Completing the square for LiH₃⁵⁺ as a piece of the diamond lattice

Nuclei 1–4, of charges 1, 1, 3, 1, are fixed at (0,0,0), (0,2,2), (1,1,1) and (2,0,2), in units of 1.2/√3. An electron in ℝ³, at distances r₁, …, r₄ from them, has H = −½Δ − 1/r₁ − 1/r₂ − 3/r₃ − 1/r₄ in atomic units. We bound its ground energy E from below by an inequality that holds point by point.

Bounds are rounded outwards (lower ones down, upper ones up), and the proved floor on W also leaves a small margin. Gaps, and the percentages of them closed, come from the printed numbers.

For any real vector field F, ‖∇ψ + Fψ‖² ≥ 0 shows that E is at least the infimum of W = V + ½div F − ½|F|², V being H's potential. With unit vectors uᵢ pointing away from the nuclei, div uᵢ = 2/rᵢ. So F = u₁ + u₂ + 3u₃ + u₄ cancels V exactly, but reaches |F| = 6 far away and proves only E ≥ −18.

The point group C₃v makes the sites within {1,2,4} equivalent. The distances are
site | to 1 | to 2 | to 3 | to 4
1 | 0 | 1.96 | 1.2 | 1.96
3 | 1.2 | 1.2 | 0 | 1.2

Keep those cusps but let F = Σ fᵢuᵢ weaken with tᵢ = rᵢ/(rᵢ + 1.2). Then V + ½div F = Σ [(fᵢ − Zᵢ)/rᵢ + ½uᵢ·∇fᵢ], Zᵢ being the charges. Tuning the coefficients, and then searching among round ones nearby, gives
f₁ = 1 + 1.5t₁ − 2.5t₁² − 2t₁(t₂+t₄) + 0.5t₁t₃,
f₃ = 3 − 12t₃ − 3.5t₃² + 8.5t₃(t₁+t₂+t₄),
and the others by symmetry. Far away every t is 1, so Σ fᵢ = 3×(−3.5) + 13 = 2.5 and W = −3.125. At some nearer points, in floating point, with W from the two rounded columns before it:
point | all tᵢ | all fᵢ | V + ½div F | ½F² | W
centroid | 0.49 0.49 0.20 0.49 | 0.24 0.24 2.94 0.24 | −3.141 | 4.136 | −7.277
midway 1–3 | 0.33 0.56 0.33 0.56 | 0.53 0.16 2.71 0.16 | −3.492 | 2.864 | −6.356
midway 1–2 | 0.45 0.45 0.37 0.59 | 0.32 0.32 2.76 0.07 | −3.040 | 3.975 | −7.015
1.2 beyond 1, seen from the centroid | 0.50 0.72 0.66 0.72 | −0.14 −0.72 4.42 −0.72 | −1.588 | 4.312 | −5.900
1.2 beyond 3, seen from the centroid | 0.62 0.62 0.50 0.62 | −0.41 −0.41 4.03 −0.41 | −1.483 | 4.549 | −6.032
At a nucleus W stays finite, but can depend on the direction of approach: −5.81 ± 1.16 at 1 and −6.49 ± 0.27 at 3. The lowest value that a search finds is −7.348, at the distances 1.2, 1.2, 0.37, 1.6 from the nuclei. Points prove nothing between them, so interval arithmetic covers space, up to symmetry, with about 30000 boxes, and proves W ≥ −7.36 in all of them and beyond. Hence E ≥ −7.36.

W is concave in the coefficients, so tuning them is a convex problem. The proved floors below come from unrounded coefficients, tuned with a penalty on their size and a margin far away to spare boxes; the last column is the optimum without those, on sample points and uncertified. If ten million boxes give no proof, the penalty is raised, and the table counts only the last try. Gaps are measured from the top of −7.017 ≤ E ≤ −6.999, which 17 Sturmian shells give in 1.6 s.
terms in fᵢ | coefficients | E ≥ | gap/(−E) | boxes | time | optimum
tᵢ | 2 | −9.18 | 31% | 2000 | 0.2 s | −9.15
up to tᵢ² | 4 | −8.22 | 17% | 6000 | 0.4 s | −8.10
up to tᵢ⁴ | 8 | −7.4 | 5.7% | 30000 | 0.6 s | −7.39
up to tᵢ², tᵢtⱼ | 7 | −7.27 | 3.9% | 100000 | 1.1 s | −7.26
up to tᵢ³, tᵢtⱼ | 9 | −7.23 | 3.3% | 200000 | 1.5 s | −7.22
up to tᵢ⁴, tᵢtⱼ, tᵢ²tⱼ, tᵢtⱼ² | 17 | −7.031 | 0.46% | 900000 | 4.8 s | −7.030

From the optimum −8.10, two more powers of tᵢ close 64% of the gap, and the products tᵢtⱼ instead close 76%. In the second row, 50% of the optimum's Lagrange multipliers sit within 0.06 of {1,2,4}, where W swings over −5.65 ± 2.45 with the direction. With the products that swing is ± 1.03. Leaving out one product and its symmetric partners lowers the optimum −7.26 to −7.77 for t₁t₃ (1.2 apart) and −7.49 for t₁t₂ (1.96 apart).